Ground-state bootstrap of coupled anharmonic modes

On the whole of ℝ², with ħ = 1, H = ½(p_x² + p_y²) + V and
  V = −x² + x⁴ + 0.1y⁴ + 0.5xy.
Bound the ground energy E₀ on both sides.

Bounds, including derived ones, are rounded outwards (lower ones down, upper ones up). Widths and growth factors come from the printed numbers, and keep two significant digits.

The ground state is invariant under (x, y) → (−x, −y). The partial derivatives of V are
  V_x = 4x³ − 2x + 0.5y
  V_y = 0.4y³ + 0.5x
Stationarity, ⟨[H, O]⟩ = 0, gives
  O = xp_x: ⟨p_x²⟩ = 4⟨x⁴⟩ − 2⟨x²⟩ + 0.5⟨xy⟩
  O = yp_y: ⟨p_y²⟩ = 0.4⟨y⁴⟩ + 0.5⟨xy⟩
  O = xp_y − yp_x: −4⟨x³y⟩ + 0.4⟨xy³⟩ + 0.5⟨x²⟩ + 2⟨xy⟩ − 0.5⟨y²⟩ = 0
So E₀ = ⟨ε⟩, with ε = 3x⁴ + 0.3y⁴ − 2x² + xy.

Every state has ⟨O†O⟩ ≥ 0, and the ground state also has ⟨O†[H, O]⟩ ≥ 0, as O cannot lower its energy. For O = ∂_x + W, with a polynomial W, these are ⟨P⟩ ≥ 0 and ⟨N⟩ ≥ 0, where
  P = xV_x + W² − W_x, N = ½V_xx − 2WV_x + 0.5|∇W|², and likewise in the other variables.

From below:
  O = ∂_x + 0.9x + 0.3y: P₁ = 4x⁴ − 1.19x² + 1.04xy + 0.09y² − 0.9
  O = ∂_y + 0.3x + 0.6y: P₂ = 0.4y⁴ + 0.09x² + 0.86xy + 0.36y² − 0.6
  ε − 0.5P₁ − 0.5P₂ = x⁴ + 0.1y⁴ − 1.45x² + 0.05xy − 0.225y² + 0.75
This equals 0.03 + Σ vᵀGv, where the positive pivots of G's Gaussian elimination show that it is a sum of squares:
  v = (y², x², 1), G = [0.1, 0, −0.123; 0, 1, −0.7425; −0.123, −0.7425, 0.72], pivots ≈ 0.10, 1.0, 0.017
  v = (y, x), G = [0.021, 0.025; 0.025, 0.035], pivots ≈ 0.021, 0.0052
Hence E₀ ≥ 0.03.

From above:
  O = ∂_x + 3.1x + 0.2y: N₃ = −24.8x⁴ − 1.6x³y + 18.4x² − 2.3xy − 0.2y² + 3.825
  O = ∂_y + 0.2x + 1.3y: N₄ = −0.16xy³ − 1.04y⁴ − 0.2x² − 1.3xy + 0.6y² + 0.865
  −ε − 0.14N₃ − 0.37N₄ = 0.472x⁴ + 0.224x³y + 0.0592xy³ + 0.0848y⁴ − 0.502x² − 0.197xy − 0.194y² − 0.85555
This equals −1.16 + vᵀGv:
  v = (y², xy, x², 1), G = [0.0848, 0.0296, −0.024, −0.097; 0.0296, 0.048, 0.112, −0.0985; −0.024, 0.112, 0.472, −0.251; −0.097, −0.0985, −0.251, 0.30445], pivots ≈ 0.085, 0.038, 0.081, 0.018
Hence E₀ ≤ 1.16.

Give weight 1 to x and y and weight 2 to each momentum. Both conditions, for all O up to a total weight, and stationarity, for products of two such O, form a semidefinite program in the moments. Its least and greatest ⟨H⟩ bound E₀, and its duals are checked exactly. The width between the bounds is relative to the zero-point energy, E₀ − min V ≈ 1.15.

constraints | free moments | lower | upper | width | seconds
⟨V⟩ with position moments only | 8 | −0.5307 | none | — | 0.02
weight 2, without ⟨O†[H, O]⟩ ≥ 0 | 7 | 0.078 | none | — | 0.02
weight 2 (8 operators) | 7 | 0.078 | 1.054 | 0.85 | 0.05
weight 3 (16 operators) | 15 | 0.607 | 0.730 | 0.11 | 0.07
weight 4 (30 operators) | 24 | 0.618593 | 0.6232 | 0.0040 | 0.1
weight 5 (50 operators) | 39 | 0.61867310 | 0.618687 | 1.2×10⁻⁵ | 0.6
weight 6 (80 operators) | 55 | 0.61867353 | 0.61867361 | 7.0×10⁻⁸ | 2

Trial states give E₀ ≤ 0.649 (Hartree product) and E₀ ≤ 0.61867354 (44 oscillator states a variable). The bootstrap's upper bound passes the first at weight 4.

With constraints left out at weight 4, each bound's distance from the opposite end of the best interval, [0.61867353, 0.61867354], grows by the factor in brackets:

restriction | lower | upper
no product of two momenta | 0.61795 (×9.0) | 0.6242 (×1.2)
no O above weight 2 mixes variables | 0.61815 (×6.5) | 0.630 (×2.5)
⟨O†O⟩ only without momenta | 0.329 (×3600) | 0.795 (×39)
no O of weight 4 acts on x | 0.6092 (×120) | 0.710 (×20)
no O of weight 4 acts on y | 0.6170 (×21) | 0.644 (×5.6)

The same constraints bound other means. The further columns are uncertified.

mean of | certified at weight 4 | a loose optimum at weight 2, without ⟨O†[H, O]⟩ ≥ 0 | Hartree product state
x² | [0.3955, 0.4008] | 0.73 | 0.38
y² | [0.6622, 0.6677] | 1.12 | 0.62
xy | [−0.1233, −0.1179] | −0.43 | 0 within 10⁻⁴
x⁴ | [0.3926, 0.3971] | 0.53 | 0.37
p_x² | [0.7202, 0.7267] | 0.44 | 0.71

The covariance of x and y is in [−0.1233, −0.1179], so they are anticorrelated. O = −0.48x + y + 0.05x³ − 0.01x²y + 0.04xy² has zero mean, ⟨O[H, O]⟩ ≤ 0.5681 and ⟨O²⟩ ≥ 0.8067, so E₁ − E₀ ≤ 0.705 (diagonalization gives 0.691). The variance of x is at least 0.395, so the dipole sum rule makes its polarizability at least 4 × 0.395² ≥ 0.624.